Lattice gas on a chain with the infinite-range repulsion 81(2/3)ʳ, altered at short range

Each site of an infinite chain holds at most one classical particle, and every pair at distance r costs V(r) = 81(2/3)ʳ, except that V(1) = 36. Bound the least energy per site, E₀, over all configurations of density θ = 2/9, 1/3, 4/11 or 3/8.

Bounds, including those on the terms of a sum, are rounded outwards (lower ones down, upper ones up) after allowing for numerical error, so even a round value can move by one in the last place. Gaps come from the printed bounds.

Number the particles along the chain. The distance from one to its k-th successor is an integer with mean k/θ. If a potential U is convex, Jensen's inequality says that it costs least when that distance takes only the two nearest integers. Summing over k gives Hubbard's lower bound.

Here V = 36, 36, 24, 16, 32/3, 64/9, … is not convex, as its second difference is −12 at r = 2. The greatest convex U below V differs from it in U(2) = 88/3 and U(3) = 68/3.

Another bound treats distances below R exactly, by a linear program over the frequencies of R-site windows. The positive tail can be dropped, or kept as a convex potential by extending it linearly inwards. For R = 2 the extension is 48 at r = 1, which leaves −12 for the windows. Hubbard's bound on the convex part is then added to theirs.

At θ = 2/9, k = 1 to 2 cost at least (U(4) + U(5))/2 ≥ 13.33333 and U(9) ≥ 2.10699 per particle. Each further 2 in k adds 9 to the distances, and all those terms add at least 0.41236. The sum, times θ, gives E₀ ≥ 3.5228. Particles at ⌊k/θ⌋ repeat 100010000 and have just these distances, at all of which U = V, so they are a ground state, and the same series, rounded up, gives E₀ ≤ 3.5229.

At θ = 1/3, k = 1 costs at least U(3) ≥ 22.666 per particle. Each further step in k adds 3 to the distances, and all those terms add at least 10.105. The sum, times θ, gives E₀ ≥ 10.923. The most even pattern, 100 repeated, has E ≤ 11.369. Repeating 110001001000 does better, with E ≤ 11.322. So Hubbard's bound leaves a gap of 3.5% of that energy. The table gives the lower bounds from windows, with their gaps.

R | tail dropped | tail kept
2 | 0 (100%) | 7.368 (35%)
6 | 7.777 (31%) | 11.146 (1.6%)
8 | 9.925 (12%) | 11.232 (0.79%)
10 | 10.756 (5.0%) | 11.275 (0.42%)

So 11.275 ≤ E₀ ≤ 11.322.

At θ = 4/11, k = 1 to 4 cost at least (U(2) + 3U(3))/4 ≥ 24.3333, (U(5) + U(6))/2 ≥ 8.8888, (3U(8) + U(9))/4 ≥ 2.8971 and U(11) ≥ 0.9364 per particle. Each further 4 in k adds 11 to the distances, and all those terms add at least 0.4646. The sum, times θ, gives E₀ ≥ 13.643. The most even pattern, 10100100100 repeated, has E ≤ 14.614. Domains that repeat 11000110001000 on 7/11 and 1100011000110000 on 4/11 of the chain do better, with E ≤ 14.070. So Hubbard's bound leaves a gap of 3.0%.

R | tail dropped | tail kept
2 | 0 (100%) | 10.249 (27%)
6 | 10.575 (25%) | 13.764 (2.2%)
8 | 12.471 (11%) | 13.979 (0.65%)
10 | 13.279 (5.6%) | 14.002 (0.48%)

So 14.002 ≤ E₀ ≤ 14.070.

At θ = 3/8, k = 1 to 3 cost at least (U(2) + 2U(3))/3 ≥ 24.888, (2U(5) + U(6))/3 ≥ 9.481 and U(8) ≥ 3.160 per particle. Each further 3 in k adds 8 to the distances, and all those terms add at least 1.650. The sum, times θ, gives E₀ ≥ 14.692. The most even pattern, 10100100 repeated, has E ≤ 15.860. Repeating 1100011000110000 does better, with E ≤ 15.121. So Hubbard's bound leaves a gap of 2.8%.

R | tail dropped | tail kept
2 | 0 (100%) | 11.359 (25%)
6 | 11.624 (23%) | 14.776 (2.3%)
8 | 13.425 (11%) | 15.039 (0.54%)
10 | 14.289 (5.5%) | 15.055 (0.44%)

So 15.055 ≤ E₀ ≤ 15.121.

The linear programs took 0.4 s.